A bound from hypervirial identities for an octic potential in two dimensions

(a) A particle in two dimensions has H = −∇² + V with V = r⁸/4 + r⁶ + r²/2 (ħ²/2m = 1). E₀ is its lowest energy with angular momentum ℓ = 1. Bound E₀ from below using only the relations between the moments of an eigenstate.
(b) As in (a), with ℓ = 2.

Bounds are rounded outwards (lower ones down, upper ones up). Gaps and percentages come from the rounded numbers as printed.

(a) Writing ψ = re^(iθ)f(r) makes f a radial function in 4 dimensions, with ∇²f = f″ + 3f′/r and weight r³.

In an eigenstate the commutator of H with rⁿ⁺¹ d/dr averages to zero. Eliminating f′² by the equation of motion leaves E⟨rⁿ⟩ = ⟨rⁿV + rⁿ⁺¹V′/(2n + 2)⟩ − (n(n − 2)(n + 2)/(4(n + 1)))⟨rⁿ⁻²⟩. A combination of these reads E⟨w⟩ = ⟨wU⟩, and if its weight w(r) is positive then E ≥ inf U.

Here
  n = 2: E⟨r²⟩ = ⟨7r¹⁰/12 + 2r⁸ + 2r⁴/3⟩
  n = 4: E⟨r⁴⟩ = ⟨9r¹²/20 + 8r¹⁰/5 + 3r⁶/5 − 12r²/5⟩
  n = 6: E⟨r⁶⟩ = ⟨11r¹⁴/28 + 10r¹²/7 + 4r⁸/7 − 48r⁴/7⟩
The weight w = r⁶ − 3r⁴ + 5r²/2 = r²(r² − 3/2)² + r²/4 gives wU = 11r¹⁴/28 + 11r¹²/140 − 401r¹⁰/120 + 39r⁸/7 − 9r⁶/5 − 109r⁴/21 + 36r²/5, and
  (2r⁴ − 6r² + 5)(U − 14/5) = 11r¹²/14 + 11r¹⁰/70 − 401r⁸/60 + 78r⁶/7 − 46r⁴/5 + 674r²/105 + 2/5 = r²(r² − 3/2)²[(r² − 1)²(11r²/14 + 773/280) + 53r⁴/40 + 643r²/168] + 1261r⁴/1120 + 697r²/3360 + 2/5 ≥ 0
so E₀ ≥ 14/5 = 2.8.

Upper bound. The mean energy of any trial state is at least E₀. The state f = e^(−ar²/2) has ⟨rⁿ⁺²⟩/⟨rⁿ⟩ = (n + 4)/(2a), and kinetic energy 2a. So ⟨H⟩ = 2a + 30/a⁴ + 24/a³ + 1/a, which has a minimum near a = 2.80, and a = 3 gives E₀ ≤ 6 + 10/27 + 8/9 + 1/3 = 205/27 < 7.593.

A more flexible state does better. Take f = (1 + 2r²)φ with φ = e^(−2r²), so that f′/φ = −8r³. Averaging over the normalized φ², ⟨rⁿ⁺²⟩/⟨rⁿ⟩ = (n + 4)/8, so ⟨r²⟩ = 1/2, ⟨r⁴⟩ = 3/8, ⟨r⁶⟩ = 3/8, ⟨r⁸⟩ = 15/32, ⟨r¹⁰⟩ = 45/64 and ⟨r¹²⟩ = 315/256. Then
  norm = ⟨4r⁴ + 4r² + 1⟩ = 3/2 + 2 + 1 = 9/2
  kinetic = ⟨64r⁶⟩ = 24
  potential = ⟨r¹² + 5r¹⁰ + 17r⁸/4 + 3r⁶ + 2r⁴ + r²/2⟩ = 315/256 + 225/64 + 255/128 + 9/8 + 3/4 + 1/4 = 2269/256
and E₀ ≤ (24 + 2269/256)/(9/2) = 8413/1152 < 7.303.

So 2.800 ≤ E₀ ≤ 7.303, a gap of 62% of the height above the bottom of the well. Numerically (uncertified) E₀ ≈ 7.2381. On the same scale the lower bound misses it by 61%, and the upper bounds 7.593 and 7.303 by 4.9% and 0.90%.

(b) Writing ψ = r²e^(2iθ)f(r) makes f a radial function in 6 dimensions, with ∇²f = f″ + 5f′/r and weight r⁵.

Eliminating f′² by the equation of motion leaves E⟨rⁿ⟩ = ⟨rⁿV + rⁿ⁺¹V′/(2n + 2)⟩ − (n(n − 4)(n + 4)/(4(n + 1)))⟨rⁿ⁻²⟩.

Here
  n = 2: E⟨r²⟩ = ⟨7r¹⁰/12 + 2r⁸ + 2r⁴/3 + 2⟩
The weight w = r² gives wU = 7r¹⁰/12 + 2r⁸ + 2r⁴/3 + 2, and
  r²(U − 4) = 7r¹⁰/12 + 2r⁸ + 2r⁴/3 − 4r² + 2 = (r² − 2/3)²(7r⁶/12 + 25r⁴/9 + 31r²/9 + 1318/333) + (200/2997)(r² − 19/10)² ≥ 0
so E₀ ≥ 4.

Add
  n = 4: E⟨r⁴⟩ = ⟨9r¹²/20 + 8r¹⁰/5 + 3r⁶/5⟩
  n = 6: E⟨r⁶⟩ = ⟨11r¹⁴/28 + 10r¹²/7 + 4r⁸/7 − 30r⁴/7⟩
The weight w = r⁶ − 10r⁴/3 + 17r²/6 = r²(r² − 5/3)² + r²/18 gives wU = 11r¹⁴/28 − r¹²/14 − 265r¹⁰/72 + 131r⁸/21 − 2r⁶ − 151r⁴/63 + 17/3, and
  r²(6r⁴ − 20r² + 17)(U − 33/5) = 33r¹⁴/14 − 3r¹²/7 − 265r¹⁰/12 + 262r⁸/7 − 258r⁶/5 + 2470r⁴/21 − 561r²/5 + 34 = (r² − 2/3)²[r²(r² − 2)²(33r⁴/14 + 85r²/7 + 1649/84) + (2530/63)(r² − 27/20)² + 79r²/135 + 1916/2835] + (1/8)(r² − 3)² + 461r²/6804 + 1343/29160 ≥ 0
so E₀ ≥ 33/5 = 6.6.

Upper bound. The state f = e^(−ar²/2) has ⟨rⁿ⁺²⟩/⟨rⁿ⟩ = (n + 6)/(2a), and kinetic energy 3a. So ⟨H⟩ = 3a + 90/a⁴ + 60/a³ + 3/(2a), which has a minimum near a = 3.18, and a = 3 gives E₀ ≤ 9 + 10/9 + 20/9 + 1/2 = 77/6 < 12.84.

A more flexible state does better. Take f = (1 + 3r²)φ with φ = e^(−9r²/4), so that f′/φ = 3r/2 − 27r³/2. Averaging over the normalized φ², ⟨rⁿ⁺²⟩/⟨rⁿ⟩ = (n + 6)/9, so ⟨r²⟩ = 2/3, ⟨r⁴⟩ = 16/27, ⟨r⁶⟩ = 160/243, ⟨r⁸⟩ = 640/729, ⟨r¹⁰⟩ = 8960/6561 and ⟨r¹²⟩ = 143360/59049. Then
  norm = ⟨9r⁴ + 6r² + 1⟩ = 16/3 + 4 + 1 = 31/3
  kinetic = ⟨729r⁶/4 − 81r⁴/2 + 9r²/4⟩ = 120 − 24 + 3/2 = 195/2
  potential = ⟨9r¹²/4 + 21r¹⁰/2 + 25r⁸/4 + 11r⁶/2 + 3r⁴ + r²/2⟩ = 35840/6561 + 31360/2187 + 4000/729 + 880/243 + 16/9 + 1/3 = 203531/6561
and E₀ ≤ (195/2 + 203531/6561)/(31/3) < 12.44.

So 6.60 ≤ E₀ ≤ 12.44, a gap of 47% of the height above the bottom of the well. Numerically (uncertified) E₀ ≈ 12.339. On the same scale the lower bounds 4.00 and 6.60 miss it by 68% and 47%, and the upper bounds 12.84 and 12.44 by 4.1% and 0.82%.